Four charged spinless bosons on a sphere around a monopole

Four charged spinless bosons move on a continuous sphere of radius R = 0.5 bohr, pierced evenly by four flux quanta (all Landau levels, no Zeeman term). In units of R and ħ²/mR², and with kinetic momenta π, H = Σ½πᵢ² + ΣV over six pairs, with V = 0.5/r along the chord r. E is the lowest level with L = 6.

Bounds are rounded outwards (lower ones down, upper ones up). Gaps come from the printed numbers.

Shells l = 2, 3, 4, 5, … have energies 1, 4, 8, 13, … This symmetry first occurs in the configuration (2)⁴, and has 1, 3, 6, 4, 4, 11, 7, … multiplets at kinetic energies 4, 7, 10, 11, 13, 14, 16, … So r ≤ 2 gives E ≥ 4 + 6 × 0.25 = 5.5.

In Legendre polynomials 1/r = ΣPₖ and r = 4/3 − (4/5)P₁ − (4/21)P₂ − (4/45)P₃ − (4/77)P₄ − … By exchange symmetry and angular momentum J, that state and the first of some other symmetries have these numbers of pairs.
pair | J | ⟨1/r⟩ = ⟨P₀⟩ + ⟨P₁⟩ + … | ⟨r⟩ | L = 6 | L = 5 | L = 8 | L = 0
(2)², symmetric | 0 | 1 − 2/3 + 2/7 − 1/14 + 1/126 = 5/9 | 20/11 | 0 | 0 | 0 | 14/5
(2)², symmetric | 2 | 1 − 1/3 − 3/49 + 2/49 + 1/441 = 286/441 | 2600/1617 | 15/7 | 3 | 0 | 8/7
(2)², symmetric | 4 | 1 + 4/9 + 4/49 + 1/196 + 1/15876 ≈ 1.5312 | 0.96177 | 27/7 | 3 | 6 | 72/35
For L = 6, first order is 4 + 0.5 × (1.3897 + 5.9061), so E ≤ 7.648. Bazley's V ≥ Π(ΠV⁻¹Π)⁻¹Π, with Π projecting on this configuration, puts 1/⟨r⟩ for ⟨1/r⟩, giving 4 + 0.5 × (1.3327 + 4.0105) ≈ 6.672. The untouched levels start at 7, so E ≥ 6.671.

Projecting V + c on all products under a kinetic cut leaves the others above cut − 6c. For example 1/(V + 4.2) ≈ 0.215 − 0.0183P₁ − 0.0151P₂ − 0.0128P₃ − … Against Rayleigh–Ritz there, relative to the Coulomb shift 3.40:
cut | multiplets | c | lower | upper | gap | time
10 | 4 | 0.4 | 7.020 | 7.493 | 14% | 20 ms
13 | 14 | 0.9 | 7.148 | 7.438 | 8.5% | 40 ms
17 | 36 | 1.5 | 7.210 | 7.422 | 6.2% | 0.095 s
21 | 78 | 2.2 | 7.248 | 7.413 | 4.9% | 0.18 s
26 | 168 | 3 | 7.273 | 7.407 | 3.9% | 0.47 s
33 | 371 | 4.2 | 7.294 | 7.403 | 3.2% | 2.3 s
At the last cut c = 0 would give 7.200. Altogether 7.294 ≤ E ≤ 7.403. In the trial state's main configurations, the projected (and trial) state has weight 0.957 (0.947) in (2)⁴, 0.036 (0.043) in (2)³(3), 0.004 (0.006) in (2)²(3)², 0.002 (0.002) in (2)³(4) and 0.001 (0.001) in (2)²(3)(4), and its pairs average P₁ ≈ 0.088 (0.080), P₂ ≈ 0.007 (0.003) and P₃ ≈ −0.006 (−0.010).

The same method encloses those other symmetries' lowest levels.
symmetry | first in | first order | lowest level | against E
L = 5 | (2)⁴ | 4 + 0.5 × (1.9456 + 4.5936) ≈ 7.270 | [6.964, 7.062] | 0.232 to 0.439 below
L = 8 | (2)⁴ | 4 + 0.5 × (9.1872) ≈ 8.594 | [7.92, 8.08] | 0.517 to 0.786 above
L = 0 | (2)⁴ | 4 + 0.5 × (1.5556 + 0.7412 + 3.1499) ≈ 6.723 | [6.538, 6.626] | 0.668 to 0.865 below